Three proposed lower bounds for masses 3, 1 and 1 and charges −1, −1/2 and 12

In the 3D continuum (ħ = 1), three particles with masses 3, 1 and 1 and charges −1, −1/2 and 12 have
H = p₁²/6 + p₂²/2 + p₃²/2 + 1/(2r₁₂) − 12/r₁₃ − 6/r₂₃.
E is the bottom of the spectrum at zero total momentum, with no exchange symmetry imposed.
Test these claims.
(a) With reduced masses the bare state is exp(−9r₁₃ − 3r₂₃), where ⟨r₁₂⟩ = 205/384. Bazley's projection gives E ≥ −63 + min((1/2)/(205/384), 27/4).
(b) With reduced masses 3/4 and 1/2, the cross term p₁·p₂ vanishes for s orbitals and the repulsion is positive, so E ≥ −54 − 9.
(c) Particle 1 has at least −54, and screens particle 2's attraction from 6 to 11/2, so E ≥ −54 − (1/2)·(11/2)²/2.

Final and intermediate bounds are rounded outwards (lower ones down, upper ones up) unless marked otherwise, with their coefficients rounded in the safe direction. The gap comes from the printed bounds.

1. A trial state. Any state's mean energy bounds E from above. Put r₁₂ = x + y, r₁₃ = x + z, r₂₃ = y + z, with volume r₁₂r₁₃r₂₃ dx dy dz. For the weight exp(−αx − βy − γz), let Π = αβγ. In units of 1/Π³, the overlap (the integral of 1) is 2(α + β + γ)(αβ + αγ + βγ) − 4Π, and the integral of 1/r₁₂ is 2α²β² + (α + β + γ)Π. By parts, ψ = e^(−F) has ⟨p²⟩ = ⟨∇²F⟩/2. Take ψ = exp(−3r₁₂/2 − 7r₁₃ − 3r₂₃/2).
ψ² has (α, β, γ) = (17, 6, 17), Π = 1734 and overlap 2·40·493 − 4·1734 = 32504. 1/r₁₂ gives 2·102² + 69360 = 90168, 1/r₁₃ gives 2·289² + 69360 = 236402 and 1/r₂₃ gives 2·102² + 69360 = 90168.
Then p₁² gives (3/2)·90168 + 7·236402 = 1790066, p₂² gives (3/2)·90168 + (3/2)·90168 = 270504 and p₃² gives 7·236402 + (3/2)·90168 = 1790066. The kinetic energy is (1/6)·1790066 + (1/2)·270504 + (1/2)·1790066 = 3985888/3 and the net attraction is −(1/2)·90168 + 12·236402 + 6·90168 = 3332748.
Multiplying the exponents by λ gives ⟨H⟩ ≤ 40.8759λ² − 102.533λ. At λ ≈ 1.254, E ≤ −102.533²/(4·40.8759) ≤ −64.298.

2. A bound that holds. Since p₃² = (p₁ + p₂)² = p₁²/3 − p₂²/2 + (3/2)((2/3)p₁ + p₂)², the kinetic energy is at least that of masses 3/2 and 2 around a fixed centre. Without 1/(2r₁₂) the ground state is exp(−18r₁₃ − 12r₂₃), at −108 − 36 = −144, and the next level is 27 higher. The bare ground state has ⟨r₁₂⟩ = 3/36 + 3/24 − (3·18² + 7·18·12 + 3·12²)/(2·30³) ≤ 0.1544, so by Cauchy–Schwarz 1/(2r₁₂) is at least (1/2)/0.1544 times its projector. That lifts this one state and leaves the next level where it is.
E ≥ −144 + min((1/2)/0.1544, 27) = −27167/193 ≥ −140.762.

3. The claims.
(a) comes to −62.064 (rounded down), and is false: the trial state lies at least 2.234 below it. That state isn't an eigenfunction without repulsion. The term p₁·p₂ takes both signs, and a correlated state can make it negative.
(b) comes to −63, and is false: the trial state lies at least 1.298 below it. The term p₁·p₂ takes both signs, and a correlated state can make it negative.
(c) comes to −61.563 (rounded down), and is false: the trial state lies at least 2.735 below it. By Newton's theorem 1/(2r₂₃) is the most that a spherical cloud can repel, so this is an upper bound.

Result: −140.762 ≤ E ≤ −64.298. The gap is 119% of the trial state's total binding, 64.298.